Positive kernels for the spin-½ chain with Ising couplings (1/r)(1/2)^(r − 1) and short-range XX bonds

Each site n ∈ ℤ has a spin Sₙ of length ½ (ħ = 1), and

H = Σₙ Σᵣ J(r) SᶻₙSᶻₙ₊ᵣ + Σₙ [2 (SˣₙSˣₙ₊₁ + SʸₙSʸₙ₊₁)],

with J(r) = (1/r)(1/2)^(r − 1) for every r ≥ 1. Bound the ground-state energy per site, e, with no cut-off on the range.

Bounds are rounded outwards (lower ones down, upper ones up), and each term of a lower bound, such as the self-energy, is rounded down. Gaps and percentages come from the printed numbers.

For a block of ℓ adjacent spins with total spin T, let Q(ℓ) = (Tᶻ)² ≥ 0. Summed over positions, it holds each pair at distance r < ℓ with weight 2(ℓ − r), and each (Sᶻₙ)² with weight ℓ. Since J = 1, 1/4, 1/12, 1/32, 1/80, 1/192, … is convex, the numbers a(ℓ) = [J(ℓ − 1) − 2J(ℓ) + J(ℓ + 1)]/2 are positive: a(4) = 1/60, a(5) = 11/1920, a(6) ≈ 0.00216, a(7) ≈ 0.000860, …. Per site, the sum of a(ℓ)Q(ℓ) over ℓ ≥ 4 is ½G(0) (Sᶻₙ)² + Σᵣ G(r) SᶻₙSᶻₙ₊ᵣ, where G equals J for r ≥ 3 and continues inwards along a straight line, G(2) = 13/96, G(1) = 3/16 and G(0) = 23/96. G is called a positive kernel because this operator is nonnegative. Odd blocks have half-integer spin and Q ≥ 1/4, so it is even at least (1/4)[a(5) + a(7) + …] ≥ 0.0016.

Taking that operator out of H leaves J − G = 13/16 at r = 1 and 11/96 at r = 2, the short-range terms, and the self-energy −(23/192) (Sᶻₙ)² = −23/768. Apart from that constant, this is the sum of the translates of

K = (13/32) (Sᶻ₁Sᶻ₂ + Sᶻ₂Sᶻ₃) + (11/96) Sᶻ₁Sᶻ₃ + Sˣ₁Sˣ₂ + Sʸ₁Sʸ₂ + Sˣ₂Sˣ₃ + Sʸ₂Sʸ₃,

and so at least K's lowest level per site. The sectors of K begin at −0.81242 for total Sᶻ = ±½ (3 states) and 89/384 ≈ 0.232 for ±3/2 (1). So e ≥ −0.8125 − 0.03 + 0.0016 = −0.8409.

A matrix-product state of bond dimension 24, with blocks of over 49 spins bounded piecewise by Cauchy–Schwarz, gives e ≤ −0.745. It has ⟨Q(4)⟩ = 0.32, ⟨Q(5)⟩ = 0.34, ⟨Q(6)⟩ = 0.35, ⟨Q(7)⟩ = 0.37 and ⟨Q(12)⟩ = 0.41. Its Σ a(ℓ)[⟨Q(ℓ)⟩ − min Q(ℓ)] over 4 ≤ ℓ ≤ 49 is 0.0069, which is 7% of the gap from −0.745 down to −0.8409.

Using only blocks with ℓ ≥ 6 gives G(0), …, G(4) ≈ 0.0490, 0.0417, 0.0344, 0.0271, 0.01979, so J − G ≈ 0.9583, 0.2156, 0.0562, 0.0115. Sharing each remaining term unevenly among its copies on five spins gives

K = 0.1 Sᶻ₁Sᶻ₂ + 0.37915 Sᶻ₂Sᶻ₃ + 0.37915 Sᶻ₃Sᶻ₄ + 0.1 Sᶻ₄Sᶻ₅ + 0.2156 Sᶻ₂Sᶻ₄ + 0.0281 Sᶻ₁Sᶻ₄ + 0.0281 Sᶻ₂Sᶻ₅ + 0.0115 Sᶻ₁Sᶻ₅ + 0.4 (Sˣ₁Sˣ₂ + Sʸ₁Sʸ₂) + 0.6 (Sˣ₂Sˣ₃ + Sʸ₂Sʸ₃) + 0.6 (Sˣ₃Sˣ₄ + Sʸ₃Sʸ₄) + 0.4 (Sˣ₄Sˣ₅ + Sʸ₄Sʸ₅).

The sectors of K begin at −0.78093 for total Sᶻ = ±½, −0.511 for ±3/2 and 0.3104 for ±5/2. So e ≥ −0.7810 − 0.0062 (self-energy) + 0.0002 (odd blocks) − 0.0001 (rounding of the couplings) = −0.7871.

Below, couplings that fit in a cluster are bounded by minimizing over density matrices with equal left and right marginals. The longer ones are each set to their least value, −0.25 J(r), or absorbed in a kernel that equals J at those distances. It is the straight line, or an optimized one that may hold any squares of weighted sums of 25 adjacent spins and reweight the odd blocks. A gap is the distance to −0.745 as a fraction of |e| ≈ 0.745.

spins | ΣJ beyond the cluster | bond by bond | gap | straight line | gap | optimized | gap | its time
3 | 0.14 | −0.869 | 17% | −0.8407 | 13% | −0.8402 | 13% | 0.1 s
4 | 0.053 | −0.860 | 15% | −0.8407 | 13% | −0.8402 | 13% | 0.2 s
5 | 0.022 | −0.791 | 6.2% | −0.787 | 5.6% | −0.787 | 5.6% | 0.2 s
6 | 0.0092 | −0.790 | 6.0% | −0.787 | 5.6% | −0.787 | 5.6% | 0.3 s
7 | 0.0040 | −0.769 | 3.2% | −0.769 | 3.2% | −0.769 | 3.2% | 0.4 s
8 | 0.0018 | −0.769 | 3.2% | −0.769 | 3.2% | −0.769 | 3.2% | 2 s

Altogether −0.769 ≤ e ≤ −0.745. The lower bound comes from the table's optimized entry for seven spins, by a separate certificate that is not printed. On eight spins the treatment of the far bonds hardly matters. The kernels there, and the uncertified means of SᶻₙSᶻₙ₊ᵣ, are:

r | J | straight-line G | optimized G | mean with the optimized G | in the trial state
0 | – | 0.00532 | 0.00741 | – | –
1 | 1.0 | 0.00477 | 0.00678 | −0.123 | −0.119
2 | 0.25 | 0.00423 | 0.00622 | 0.019 | 0.018
3 | 0.083 | 0.00369 | 0.00540 | −0.027 | −0.019
4 | 0.031 | 0.00315 | 0.00447 | 0.013 | 0.007
5 | 0.013 | 0.00260 | 0.00352 | −0.027 | −0.008
6 | 0.0052 | 0.00206 | 0.00261 | 0.019 | 0.004
7 | 0.0022 | 0.00152 | 0.00181 | −0.123 | −0.005